Counting the levels of He⁺ beside an antiproton under −0.08 at R = 25

An electron in ℝ³ has H = −½Δ − 2/r_A + 1/r_B in atomic units, with A and B fixed 25 apart. How many states, not counting spin, lie below E = −0.08?

Intervals for energies are rounded outwards (lower ends down, upper ends up). The percentage comes from the printed numbers.

The united atom, of charge 1, has n < 5/2 there, or 1 + 4 = 5 states. Separate atoms, each shifted by the other charge over R, have 1 + 4 + 9 + 16 = 30 on A under −3/25. The classical phase space holds 23.2. None of this is a proof.

With ξ = (r_A+r_B)/25, η = (r_B−r_A)/25 and axial angular momentum ±m, 2r_Ar_B(H + 0.08) splits into
X = −∂(ξ²−1)∂ + m²/(ξ²−1) + 25(ξ²−1) − 25ξ and Y = −∂(1−η²)∂ + m²/(1−η²) + 25(1−η²) − 75η.
Its positive prefactor keeps the number of negative directions, so each pair of eigenvalues with αᵢ + βⱼ < 0 is one level under −0.08, whose united-atom name has l = j+m and n = i+l+1. On Laguerre and Legendre series X and Y are diagonal plus squares. Dropping all squares gives αᵢ ≥ 10(2i+m+1) − m²/4 − 28.75 and βⱼ ≥ l(l+1) − 75. Keeping the squares among the first N and L coefficients raises these floors, and setting the other coefficients to zero gives ceilings. That brackets the number of levels at each m:
N | L | m=0 | m=1 | m=2 | m=3 | m≥4 | states | time
0 | 0 | 0–36 | 0–26 | 0–18 | 0–11 | 0–9 | 0–164 | 1 ms
2 | 3 | 2–28 | 2–18 | 1–10 | 0–4 | 0–2 | 8–96 | 7 ms
3 | 5 | 5–21 | 4–11 | 2–5 | 1 | 0 | 19–55 | 8 ms
4 | 7 | 8–14 | 5–7 | 2–3 | 1 | 0 | 24–36 | 10 ms
5 | 9 | 8–11 | 5–6 | 3 | 1 | 0 | 26–31 | 10 ms
6 | 12 | 9 | 5 | 3 | 1 | 0 | 27 | 20 ms

Here are the eigenvalues, each certified to a unit in its last place, and the last β with which each α has a negative sum. All of them grow with m, so the first empty m ends the list.
m = 0: α = −16.6, 2.6, 25.5, 51.4, 79.9, …; β = −59.9, −30.6, −3.7, 20.5, …. −16.6 pairs up to −3.7 (1sσ to 3dσ); 2.6 pairs up to −3.7 (2sσ to 4dσ); 25.5 pairs up to −30.6 (3sσ, 4pσ); 51.4 pairs up to −59.9 (4sσ).
m = 1: α = −8.1, 13.1, 37.6, 64.9, …; β = −44.5, −16.3, 9.3, …. −8.1 pairs up to −16.3 (2pπ, 3dπ); 13.1 pairs up to −16.3 (3pπ, 4dπ); 37.6 pairs up to −44.5 (4pπ).
m = 2: α = 0.6, 23.6, 49.6, …; β = −28.7, −1.7, 22.7, …. 0.6 pairs up to −1.7 (3dδ, 4fδ); 23.6 pairs up to −28.7 (4dδ).
m = 3: α = 9.4, 34.1, …; β = −12.5, 13.4, …. 9.4 pairs up to −12.5 (4fφ).
m = 4: α = 18.2, …; β = 4.1, …. No sum is negative.
That makes exactly 9 + 2×(5 + 3 + 1) = 27 states.

Compared with the united atom, 14 levels have sunk below −0.08. The last level in is 4fδ, in [−0.0829, −0.0828], and the first out is 4fπ, in [−0.0766, −0.0765]. Phase space was 14% too low.

At R = 12.5, X's last terms become 6.25(ξ²−1) − 12.5ξ, and Y's 6.25(1−η²) − 37.5η.
m = 0: α = −9.24, 0.17, 12.94, 28.25, …; β = −28.13, −9.97, 6.22, 20.16, …. −9.24 pairs up to 6.22 (1sσ to 3dσ); 0.17 pairs up to −9.97 (2sσ, 3pσ); 12.94 pairs up to −28.13 (3sσ).
m = 1: α = −5.6, 5.7, 19.9, …; β = −18.4, −1.1, 14.1, …. −5.6 pairs up to −1.1 (2pπ, 3dπ); 5.7 pairs up to −18.4 (3pπ).
m = 2: α = −1.8, 11.2, …; β = −8.1, 8.4, …. −1.8 pairs up to −8.1 (3dδ).
m = 3: α = 2.1, …; β = 2.8, …. No sum is negative.
That makes exactly 6 + 2×(3 + 1) = 14 states. From R = 25, the list loses 4fφ, 4fδ, 4dδ, 4dπ, 4dσ, 4pπ, 4pσ and 4sσ.

At R = 50, X's last terms become 100(ξ²−1) − 50ξ, and Y's 100(1−η²) − 150η.
m = 0: α = −31.6, 7.5, 50.5, 96.8, 146.3, …; β = −124.3, −74.2, −27.1, 16.7, 57.0, …. −31.6 pairs up to 16.7 (1sσ to 4fσ); 7.5 pairs up to −27.1 (2sσ to 4dσ); 50.5 pairs up to −74.2 (3sσ, 4pσ); 96.8 pairs up to −124.3 (4sσ).
m = 1: α = −13.0, 28.1, 72.8, 120.7, …; β = −98.5, −49.8, −4.3, 37.9, …. −13.0 pairs up to −4.3 (2pπ to 4fπ); 28.1 pairs up to −49.8 (3pπ, 4dπ); 72.8 pairs up to −98.5 (4pπ).
m = 2: α = 5.6, 48.6, 95.0, …; β = −72.4, −25.2, 18.8, …. 5.6 pairs up to −25.2 (3dδ, 4fδ); 48.6 pairs up to −72.4 (4dδ).
m = 3: α = 24.2, 69.1, …; β = −46.0, −0.3, …. 24.2 pairs up to −46.0 (4fφ).
m = 4: α = 42.9, …; β = −19.4, …. No sum is negative.
That makes exactly 10 + 2×(6 + 3 + 1) = 30 states. From R = 25, the list gains 4fπ and 4fσ.